Dy⁷⁺ with a weaker or stronger exclusion principle

The dysprosium ion Dy⁷⁺ has 59 electrons and a fixed nucleus, with H = Σᵢ(−½∇ᵢ² − 66/rᵢ) + W (continuum, nonrelativistic, atomic units), where W sums 1/rᵢⱼ over 1711 pairs. Suppose that the electrons were fermions with g spin states: g = 2 is the real case, and g = 59 has the same lowest energy as bosons. Bound the lowest energy E(g) for g = 1, 2, 3, 5, 6 and 59.

Bounds on energies and on their ratios are rounded outwards (lower ones down, upper ones up). Gaps and percentages come from the printed numbers.

Without W, shell n holds gn² particles at −2178/n²:

g | shell populations | Σ 1/(2n²) | E(g) ≥
1 | 1, 4, 9, 16, 25, 4 | 23/9 | −11132
2 | 2, 8, 18, 31 | 127/32 | −17288
3 | 3, 12, 27, 17 | 161/32 | −21917
5 | 5, 20, 34 | 62/9 | −30008
6 | 6, 24, 29 | 137/18 | −33154
59 | 59 | 59/2 | −128502

Smearing the 59 electrons to Gaussians of width s lowers their repulsion, and their difference from a screening charge (charges q shaped like exp(−r²/a²)) has a positive Coulomb energy. Dropping that square gives Onsager's inequality W ≥ Σᵢu(rᵢ) − D, with u(r) = maxₛ[Σq erf(r/√(a² + s²))/r − 1/(√(2π)s)] and D = ΣΣqq′/√(π(a² + a′²)). That leaves independent electrons, whose lowest levels we add up. This holds for every g, with g(2l + 1) places in each level of −½∇² − 66/r + u.

For g = 1, (q, a) = (2.9, 0.044), (9.7, 0.15), (20.6, 0.39), (25.5, 1.1) gives D ≤ 2745.91 and, per electron, the lower bounds 1s −1977.22, 2s −375.01, 2p³ −368.34, 3s −109.50, 3p³ −105.64, 3d⁵ −98.09, 4s −35.67, 4p³ −33.60, 4d⁵ −29.56, 4f⁷ −23.74, 5s −12.01, 5p³ −10.99, 5d⁵ −9.05, 5f⁷ −6.39, 6s −4.48, 6p³ −4.05, 5g⁹ −3.29, so E(1) ≥ −5005.77 − 2745.91 ≥ −7752. Hartree–Fock for 1s 2s 2p³ 3s 3p³ 3d⁵ 4s 4p³ 4d⁵ 4f⁷ 5s 5p³ 5d⁵ 5f⁷ 5g⁴ 6s 6p³ 6d⁵ gives E(1) ≤ −7640.

For g = 2, (q, a) = (3, 0.029), (11.2, 0.1), (19.1, 0.27), (25.3, 0.65) gives D ≤ 4389.23 (the unrounded sum of self-energies near 124, 500, 539, 393 and cross terms near 364, 238, 132, 838, 486, 775) and, per electron, the lower bounds 1s² −1869.56, 2s² −305.99, 2p⁶ −293.14, 3s² −71.55, 3p⁶ −65.54, 3d¹⁰ −54.01, 4s² −17.34, 4p⁶ −14.88, 4d¹⁰ −10.36, 5s² −5.40, 4f⁵ −4.64, 5p⁶ −4.64, so E(2) ≥ −7475.78 − 4389.23 ≥ −11866. Hartree–Fock for [Kr] 4d¹⁰ 4f⁷ 5s² 5p⁴ gives E(2) ≤ −11629.

For g = 3, (q, a) = (2.5, 0.02), (9.3, 0.066), (25.9, 0.2), (21, 0.61) gives D ≤ 5720.65 and, per electron, the lower bounds 1s³ −1783.61, 2s³ −259.16, 2p⁹ −241.24, 3s³ −51.11, 3p⁹ −43.92, 3d¹⁵ −30.49, 4s³ −11.86, 4p⁹ −9.59, 4d⁵ −5.86, so E(3) ≥ −9456.62 − 5720.65 ≥ −15178. Hartree–Fock for 1s³ 2s³ 2p⁹ 3s³ 3p⁹ 3d¹⁵ 4s³ 4p⁹ 4d⁵ gives E(3) ≤ −14831.

For g = 5, (q, a) = (3.9, 0.018), (15.9, 0.069), (18.8, 0.21), (20.2, 0.38) gives D ≤ 7957.31 and, per electron, the lower bounds 1s⁵ −1653.91, 2s⁵ −200.25, 2p¹⁵ −174.77, 3s⁵ −29.50, 3p¹⁵ −21.92, 3d¹⁴ −9.43, so E(5) ≥ −12500.67 − 7957.31 ≥ −20458. Hartree–Fock for 1s⁵ 2s⁵ 2p¹⁵ 3s⁵ 3p¹⁵ 3d¹⁴ gives E(5) ≤ −19921.

For g = 6, (q, a) = (3.7, 0.016), (6, 0.045), (18.5, 0.091), (30.2, 0.32) gives D ≤ 8813.36 and, per electron, the lower bounds 1s⁶ −1599.69, 2s⁶ −180.94, 2p¹⁸ −152.33, 3s⁶ −26.63, 3p¹⁸ −19.12, 3d⁵ −7.78, so E(6) ≥ −13968.56 − 8813.36 ≥ −22782. Hartree–Fock for 1s⁶ 2s⁶ 2p¹⁸ 3s⁶ 3p¹⁸ 3d⁵ gives E(6) ≤ −22160.

For g = 59, (q, a) = (3.7, 0.0085), (21, 0.018), (27.6, 0.035), (6.6, 0.068) gives D ≤ 48888.96 (the unrounded sum of self-energies near 643, 9774, 8683, 256 and cross terms near 4404, 3199, 402, 16617, 2223, 2688) and, per electron, the lower bounds 1s⁵⁹ −406.17, so E(59) ≥ −23964.03 − 48888.96 ≥ −72853. Hartree–Fock for 1s⁵⁹ gives E(59) ≤ −69090. By hand, 59 copies of exp(−ζr) with ζ = 66 − 5 × 58/16 = 47.875 give −59ζ²/2 ≤ −67614.

Each gap, split by evaluating the steps in the determinant, against its exchange and self-interaction energy X (uncertified):

g | gap | gap/upper bound's size | smearing loss | dropped square | the rest | X | gap/X
1 | 112 | 1.5% | 41 | 69 | 2 | 195 | 0.57
2 | 237 | 2.0% | 102 | 133 | 2 | 246 | 0.96
3 | 347 | 2.3% | 154 | 190 | 3 | 284 | 1.2
5 | 537 | 2.7% | 238 | 295 | 4 | 336 | 1.6
6 | 622 | 2.8% | 274 | 343 | 5 | 356 | 1.7
59 | 3763 | 5.4% | 1452 | 2273 | 38 | 827 | 4.6

Thomas–Fermi theory would make E proportional to g^(2/3), which ratios of the bounds can test.

g | (g/2)^(2/3) | E(g)/E(2), certified | that scaling is
1 | 0.630 | 0.643 to 0.667 | too small
3 | 1.310 | 1.249 to 1.306 | too large
5 | 1.842 | 1.678 to 1.760 | too large
6 | 2.080 | 1.867 to 1.960 | too large
59 | 9.547 | 5.822 to 6.265 | too large

So the exclusion principle costs Dy⁷⁺ between 57224 and 61224 hartree.